A correlation in the lattice gas with at most two particles to a bond on the bilayer kagome lattice

The infinite bilayer kagome lattice has sites A to F in each cell (x,y). The bonds are A–B, A–C, A–C(−1,0), A–E, A–E(0,−1), B–D, B–D(−1,0), B–F, B–F(0,−1), C–D, C–E, C–E(1,−1), D–F, D–F(1,−1), E–F and their translates, where a bare letter means cell 0. Each site holds n = 0 to 2 particles, and cᵢⱼ is 1 if nᵢ + nⱼ > 2 and otherwise 0. The Boltzmann weight has a factor (1 − cᵢⱼ) for each bond and (2/3)^nᵢ for each site. Bound ⟨nᵢnⱼ⟩ on sites B and C(−1,0), averaged over the lattice's symmetries, in any periodic Gibbs state.

Bounds are rounded outwards (lower ones down, upper ones up), and the gaps between them come from the printed numbers.

Averaging over lattice symmetries keeps a state Gibbs. In a Gibbs state any finite set of free sites has Boltzmann probabilities given its boundary (the Dobrushin–Lanford–Ruelle equations), but the boundary's distribution is unknown. So any quantity's average lies between its least and greatest conditional mean, and terms that average to zero by symmetry may be added to it first. The tables give these conditional means, with one boundary state for each distinct row of means, and in each ⟨X⟩ is the wanted average. Boundary states that break an exclusion, or leave the free sites no allowed state, cannot occur and are left out.

Let site 0 = A be free, with the boundary 1 = B, 2 = C, 3 = C(−1,0), 4 = E, 5 = E(0,−1). Take X = (n₁n₂ + n₁n₃ + n₁n₄ + n₁n₅)/4, Y = n₀ and V = n₁. By symmetry ⟨Y⟩ = ⟨V⟩.
boundary | odds 0:1:2 | X | Y | V | X + (3/4)(Y − V)
00000 | 9:6:4 | 0 | 14/19 | 0 | 21/38
00001 | 3:2:0 | 0 | 2/5 | 0 | 0.300
00002 | 1:0:0 | 0 | 0 | 0 | 0
10000 | 3:2:0 | 0 | 2/5 | 1 | −0.450
10001 | 3:2:0 | 1/4 | 2/5 | 1 | −0.200
10002 | 1:0:0 | 1/2 | 0 | 1 | −0.250
10011 | 3:2:0 | 1/2 | 2/5 | 1 | 0.050
10012 | 1:0:0 | 3/4 | 0 | 1 | 0
10022 | 1:0:0 | 1 | 0 | 1 | 0.250
10111 | 3:2:0 | 3/4 | 2/5 | 1 | 0.300
11111 | 3:2:0 | 1 | 2/5 | 1 | 0.550
20000 | 1:0:0 | 0 | 0 | 2 | −1.500
20001 | 1:0:0 | 1/2 | 0 | 2 | −1.000
20002 | 1:0:0 | 1 | 0 | 2 | −0.500
20012 | 1:0:0 | 3/2 | 0 | 2 | 0
20022 | 1:0:0 | 2 | 0 | 2 | 0.500
X is least at 00000, 00001 and three other rows, so ⟨X⟩ ≥ 0. X + (3/4)(Y − V) is greatest at 00000, so ⟨X⟩ ≤ 21/38.

Let sites 0 = A and 1 = B be free, with the boundary 2 = C, 3 = C(−1,0), 4 = E, 5 = E(0,−1), 6 = D, 7 = D(−1,0), 8 = F, 9 = F(0,−1). Take X = (n₀n₆ + n₀n₇ + n₀n₈ + n₀n₉ + n₁n₂ + n₁n₃ + n₁n₄ + n₁n₅)/8, Y = (n₀ + n₁)/2 and V = (n₂ + n₃ + n₄ + n₅ + n₆ + n₇ + n₈ + n₉)/8. By symmetry ⟨Y⟩ = ⟨V⟩.
boundary | odds 00:01:02:10:11:20 | X | Y | V | X + (1/2)(Y − V)
00000000 | 9:6:4:6:4:4 | 0 | 6/11 | 0 | 0.273
00000001 | 9:6:0:6:4:4 | 9/116 | 14/29 | 1/8 | 0.256
00000002 | 9:0:0:6:0:4 | 7/38 | 7/19 | 1/4 | 0.243
00000011 | 9:6:0:6:4:4 | 9/58 | 14/29 | 1/4 | 0.272
00000012 | 9:0:0:6:0:4 | 21/76 | 7/19 | 3/8 | 0.273
00000022 | 9:0:0:6:0:4 | 7/19 | 7/19 | 1/2 | 23/76
00000111 | 9:6:0:6:4:4 | 27/116 | 14/29 | 3/8 | 0.287
00001111 | 9:6:0:6:4:4 | 9/29 | 14/29 | 1/2 | 0.302
00010001 | 9:6:0:6:4:0 | 1/10 | 2/5 | 1/4 | 0.175
00010011 | 9:6:0:6:4:0 | 3/20 | 2/5 | 3/8 | 0.163
00010020 | 3:0:0:2:0:0 | 1/10 | 1/5 | 3/8 | 0.013
00010021 | 3:0:0:2:0:0 | 3/20 | 1/5 | 1/2 | 0
00010111 | 9:6:0:6:4:0 | 1/5 | 2/5 | 1/2 | 0.150
00010121 | 3:0:0:2:0:0 | 1/5 | 1/5 | 5/8 | −0.013
00011111 | 9:6:0:6:4:0 | 1/4 | 2/5 | 5/8 | 0.138
00020020 | 1:0:0:0:0:0 | 0 | 0 | 1/2 | −0.250
00020110 | 3:2:0:0:0:0 | 1/10 | 1/5 | 1/2 | −0.050
00020120 | 1:0:0:0:0:0 | 0 | 0 | 5/8 | −0.313
00020220 | 1:0:0:0:0:0 | 0 | 0 | 3/4 | −0.375
00021110 | 3:2:0:0:0:0 | 1/10 | 1/5 | 5/8 | −0.113
00110210 | 3:0:0:2:0:0 | 3/20 | 1/5 | 5/8 | −0.063
00111111 | 9:6:0:6:4:0 | 3/10 | 2/5 | 3/4 | 0.125
00111210 | 3:0:0:2:0:0 | 1/5 | 1/5 | 3/4 | −0.075
00121110 | 3:2:0:0:0:0 | 3/20 | 1/5 | 3/4 | −0.125
00121210 | 1:0:0:0:0:0 | 0 | 0 | 7/8 | −0.438
00222200 | 1:0:0:0:0:0 | 0 | 0 | 1 | −0.500
01111111 | 9:6:0:6:4:0 | 7/20 | 2/5 | 7/8 | 0.113
01112101 | 3:0:0:2:0:0 | 1/5 | 1/5 | 7/8 | −0.138
11111111 | 9:6:0:6:4:0 | 2/5 | 2/5 | 1 | 0.100
X is least at 00000000, 00020020 and four other rows, so ⟨X⟩ ≥ 0. X + (1/2)(Y − V) is greatest at 00000022, so ⟨X⟩ ≤ 23/76.

Using every such identity gives a linear program for the boundary states' probabilities. Each row below adds one set of free sites, which replaces any that it contains. Gaps are relative to |⟨nᵢnⱼ⟩|, which is 0.157 at the last row's midpoint.
region added | unknowns | ⟨nᵢnⱼ⟩ ≥ | ⟨nᵢnⱼ⟩ ≤ | gap | time
each single site | 39 | 0.019 | 0.373 | 225% | 0.01 s
C(−1,0), A | 342 | 0.142 | 0.179 | 24% | 0.07 s
A, B | 448 | 0.142 | 0.175 | 21% | 0.1 s
E(0,−1), C(−1,0), A | 536 | 0.142 | 0.172 | 19% | 0.2 s

In row 2, the range is [0.000, 0.737] from one region and its own symmetries alone, [0.025, 0.271] with identities between single sites and [0.127, 0.192] with those between pairs. The largest shifts, in total variation, that each neighbour alone can cause in a site's distribution sum to as much as 5×10/19 ≈ 2.63, so Dobrushin's criterion does not apply. With the weight (2/3)^(nᵢ) changed to w^(nᵢ), row 2 gives [0.055, 0.076] at w = 1/3, [0.098, 0.129] at w = 1/2, [0.177, 0.215] at w = 4/5 and [0.196, 0.234] at w = 7/8.